First stop band for sound in a laminate of six layers

Longitudinal waves cross an infinite laminate of period 1, obeying −(p u′)′ = λ w u with λ = (2πν)². Its layers have thicknesses d = 0.25, 0.2, 0.1, 0.2, 0.2 and 0.05, moduli p = 4, 2, 5, 10, 20 and 1, and densities w = 1.5, 3, 1.5, 1.5, 2 and 1. Bound the frequencies ν₁ and ν₂ at the edges of the first gap.

Bounds are rounded outwards (lower ones down, upper ones up). Percentages come from the printed numbers, and those after “at least” are rounded down.

The edges are the two lowest antiperiodic eigenvalues λⱼ = 1/xⱼ, and by Hadamard's theorem the period's transfer matrix has (2 + tr T)/4 = Π(1 − λxⱼ). A layer with r = d/p, m = wd and φ² = λrm multiplies (u, pu′) by [[cos φ, r sin φ/φ], [−λm sin φ/φ, cos φ]]. The running product T is a power series with exact rational coefficients, shown here cut short and rounded:

through layer | r | m | T₁₁ | T₁₂ | T₂₁ | T₂₂
1 | 0.0625 | 0.375 | 1 − 0.011719λ + 2.2888×10⁻⁵λ² | 0.0625 − 0.00024414λ | −0.375λ + 0.0014648λ² | 1 − 0.011719λ + 2.2888×10⁻⁵λ²
2 | 0.1 | 0.6 | 1 − 0.079219λ + 0.0010459λ² | 0.1625 − 0.0042910λ | −0.975λ + 0.025746λ² | 1 − 0.079219λ + 0.0010459λ²
3 | 0.02 | 0.15 | 1 − 0.10022λ + 0.0016898λ² | 0.1825 − 0.0061291λ | −1.125λ + 0.039166λ² | 1 − 0.10509λ + 0.0018210λ²
4 | 0.02 | 0.3 | 1 − 0.12572λ + 0.0027978λ² | 0.2025 − 0.0087985λ | −1.425λ + 0.072907λ² | 1 − 0.16284λ + 0.0040313λ²
5 | 0.01 | 0.4 | 1 − 0.14197λ + 0.0037885λ² | 0.2125 − 0.010839λ | −1.825λ + 0.12631λ² | 1 − 0.24584λ + 0.0079310λ²
6 | 0.05 | 0.05 | 1 − 0.23447λ + 0.010320λ² | 0.2625 − 0.023417λ | −1.875λ + 0.13571λ² | 1 − 0.25772λ + 0.0087849λ²

The full, unrounded product has
(2 + tr T)/4 ≈ 1 − 0.1230469 λ + 0.004776177 λ² − 7.098922×10⁻⁵ λ³ + 5.510711×10⁻⁷ λ⁴ − 2.620124×10⁻⁹ λ⁵ + …

The xⱼ are the Green's operator's eigenvalues, all positive, and Newton's identities give its traces sₙ = Σ xⱼⁿ:
s₁ = Σr Σm/4 = 0.2625×1.875/4 = 0.123046875
s₂ ≈ 0.1230469 s₁ − 0.004776177 × 2 ≈ 0.005588183
s₃ ≈ 0.1230469 s₂ − 0.004776177 s₁ + 7.098922×10⁻⁵ × 3 ≈ 0.0003128826
s₄ ≈ 0.1230469 s₃ − 0.004776177 s₂ + 7.098922×10⁻⁵ s₁ − 5.510711×10⁻⁷ × 4 ≈ 1.833980×10⁻⁵
s₅ ≈ 0.1230469 s₄ − 0.004776177 s₃ + 7.098922×10⁻⁵ s₂ − 5.510711×10⁻⁷ s₁ + 2.620124×10⁻⁹ × 5 ≈ 1.104267×10⁻⁶

Since x₁ ≤ s₁, ν₁ ≥ 0.453 (Lyapunov, Krein). The ratio sₙ/sₙ₋₁ bounds x₁ from below, being a weighted mean of the xⱼ. Likewise the roots of (s₃ − xs₂)(s₅ − xs₄) = (s₄ − xs₃)² are Ritz values, and bound x₁ and x₂ from below. From these s₂ to s₅, x² − 0.0942444x + 0.00199486 ≈ 0, so x₁ ≥ 0.062143 and x₂ ≥ 0.0321. Each leaves less of s₅ for the other: x₁⁵ + x₂⁵ ≤ s₅, with x₂ ≤ x₁, gives x₁ ≤ 0.063958 and x₂ ≤ 0.0447. The exact traces confirm all four. Without rounding, in terms of ν = 1/(2π√x), and ending at other traces, against a true gap of about 0.17344 (uncertified, from the roots of 2 + tr T):

last trace | ν₁ | ν₂ | share of the gap proved
1 | ≥ 0.453 | ≥ 0.641 | none
2 | [0.582, 0.747] | ≥ 0.692 | none
3 | [0.610, 0.673] | ≥ 0.700 | 15.6%
4 | [0.622, 0.654] | [0.714, 1.542] | 34.6%
5 | [0.6293, 0.6385] | [0.753, 0.889] | 66.0%
6 | [0.6322, 0.6334] | [0.792, 0.817] | 91.4%
7 | [0.63266, 0.63278] | [0.8038, 0.8078] | 98.6%
8 | [0.6327047, 0.6327143] | [0.80579, 0.80639] | 99.8%
9 | [0.6327081, 0.6327091] | [0.806096, 0.806188] | 99.97%

Nine traces take 33 ms and forbid 0.6327091 < ν < 0.806096, a band 24% as wide as its central frequency. By their upper bounds, the two edges supply at least 51% and 31% of s₁, and 80% and 18% of s₃. The travel time is Σ√(rm) ≈ 0.153 + 0.245 + 0.0548 + 0.0775 + 0.0632 + 0.0500, so Bragg's condition gives ν ≈ 0.777, inside the gap.